An acceptor in a spherical valence band

The Luttinger parameters are γ₁ = 1 and γ₂ = γ₃ = 0.3. With spin-3/2 matrices J, in effective atomic units, H = 0.875p² − 0.3(p·J)² − 1/r. Enclose E, the second level with total angular momentum F = 5/2 and even parity, in the 3D continuum.

Bounds are rounded outwards (lower ones down, upper ones up), and each ε up to which W ≥ 0 is proved is rounded down. Gaps and percentages come from the printed numbers.

The bands' inverse masses are 0.4 and 1.6. The kinetic energy is ½p·Gp for a 12×12 matrix G, whose symmetric choice has eigenvalues −0.2 (×4), 1.3 (×6) and 2.5 (×2). The momenta commute, so 0.6iε_abc J_c can be added to G_ab for free, which makes them 0.4 (×10) and 4 (×2).

The kinetic energy is at least 0.2p², and the sector's second Coulomb level has n = 4, so E ≥ −1/(2·0.4·4²) ≥ −0.07813.

To prove E ≥ ε, show that H − ε has at most one negative eigenvalue. For a share t of the kinetic energy, write H − ε = [t(p² + λ²)/2 − 1/r] + W. The bracket is diagonal in the Sturmians, which are Coulomb functions with the common exponent λ and ⟨1/r⟩ = 1. Its entries are tλn − 1, with n = radial nodes + ℓ + 1, so only the first few are negative. W is a sum of squares ‖Xψ‖². Projecting each Xψ on a few Sturmians can only lower it, and leaves a finite matrix (Bazley–Fox).

Take t = 0.39, λ = 0.62 and ε = −0.07496, so that W = ½p·(G − 0.39)p + 0.000002. Drop the last term, which is positive. Let c₁ to c₈ be ψ's coefficients on (nℓ) = 3d, 4d, 5d, 5g, 6d, 6g, 7d, 7g. The bracket is nonnegative on all others, and on these it gives
  −0.2746c₁² − 0.0328c₂² + 0.209c₃² + 0.209c₄² + 0.4508c₅² + 0.4508c₆² + 0.6926c₇² + 0.6926c₈².
Projected on n ≤ 6, the term in p·(G − t)p adds
  0.1674(c₁ + 0.3848c₂ − 0.06276c₃ + 2.970c₄ − 0.1230c₅ + 1.127c₆ − 0.06149c₇ + 0.4406c₈)²
  + 0.1855(c₂ + 0.4040c₃ − 0.1559c₄ − 0.3196c₅ + 2.930c₆ − 0.1598c₇ + 1.145c₈)²
  + 0.1701(c₃ − (20√6/127)c₄ + 0.01911c₅ − 0.01142c₆ − 0.3955c₇ + 2.834c₈)²
  + 0.1027(c₄ + 0.2919c₆ − 0.01037c₈)²
  + 0.007897(c₅ − 0.5976c₆ + (2/3)c₇ − 1.401c₈)²
  + 0.1050(c₆ + (√22/11)c₈)²
  + 0.003100(c₇)²
  + 0.08529(c₈)².
The sum has the diagonal −0.107, 0.177, 0.410, 1.82, 0.480, 2.37, 0.731, 2.45. Eliminating c₈ down to c₁ gives the pivots 2.45, 0.708, 2.14, 0.463, 1.70, 0.272, 0.015, −0.248. With only one negative pivot, E ≥ −0.07496.

Now every square is projected on n ≤ N + 1. The upper bound is Rayleigh–Ritz's on n ≤ N, with its own λ, and both are checked in interval arithmetic.
N | functions | λ | t | lower | upper | gap/binding | seconds, given λ
4 | 2 | 0.6 | 0.398 | −0.0730 | −0.054 | 0.26 | 0.2
5 | 4 | 0.6 | 0.398 | −0.0728 | −0.058 | 0.20 | 0.1
7 | 8 | 0.6 | 0.398 | −0.072394 | −0.07179 | 0.0083 | 0.1
9 | 12 | 0.6 | 0.398 | −0.072353 | −0.072262 | 0.0013 | 0.1
12 | 18 | 0.6 | 0.398 | −0.0723432 | −0.0723395 | 5.1e-5 | 0.1
16 | 26 | 0.6 | 0.398 | −0.07234140 | −0.07234084 | 7.7e-6 | 0.2
22 | 38 | 0.6 | 0.398 | −0.072341064 | −0.072341006 | 8.0e-7 | 0.2
The binding energy obeys 0.072341006 ≤ −E ≤ 0.072341064, and relative gaps use its lower end. The earlier lower bounds fall short of the best upper one by 8.0% (heaviest mass) and 3.6% (the worked projection).

At N = 12 and λ = 0.6, a small t leaves more Sturmians with tλn < 1, and a large t makes W ≥ 0 fail sooner:
t | 1/(tλ) | W ≥ 0 is proved up to ε = | lower
0.04 | 41.7 | −0.00720 | none found
0.1 | 16.7 | −0.01800 | none found
0.2 | 8.33 | −0.03600 | −0.072372
0.39 | 4.27 | −0.07020 | −0.0723440
0.398 | 4.19 | −0.07164 | −0.0723432

The best Ritz function's moments (uncertified) are ⟨1/r⟩ ≈ 0.145, ⟨r⟩ ≈ 9.09 and ⟨p²⟩ ≈ 0.356. The weights of ℓ = 2 and 4 are 0.9264 and 0.0736.

Other levels, bounded the same way:
sector | level | lower | upper | level − E ≥ | ≤
F = 3/2, even | 1 | −0.751483 | −0.751458 | −0.679142 | −0.679116
F = 3/2, odd | 1 | −0.290022 | −0.290007 | −0.217681 | −0.217665
F = 5/2, odd | 1 | −0.182937 | −0.182919 | −0.110596 | −0.110577
F = 5/2, even | 1 | −0.126697 | −0.126695 | −0.054356 | −0.054353

Varying a factor on γ₂ and γ₃:
factor | binding at least | at most
0.3 | 0.036749 | 0.036750
0.6 | 0.046096 | 0.046098
0.9 | 0.063171 | 0.063176
1 | 0.072341 | 0.072342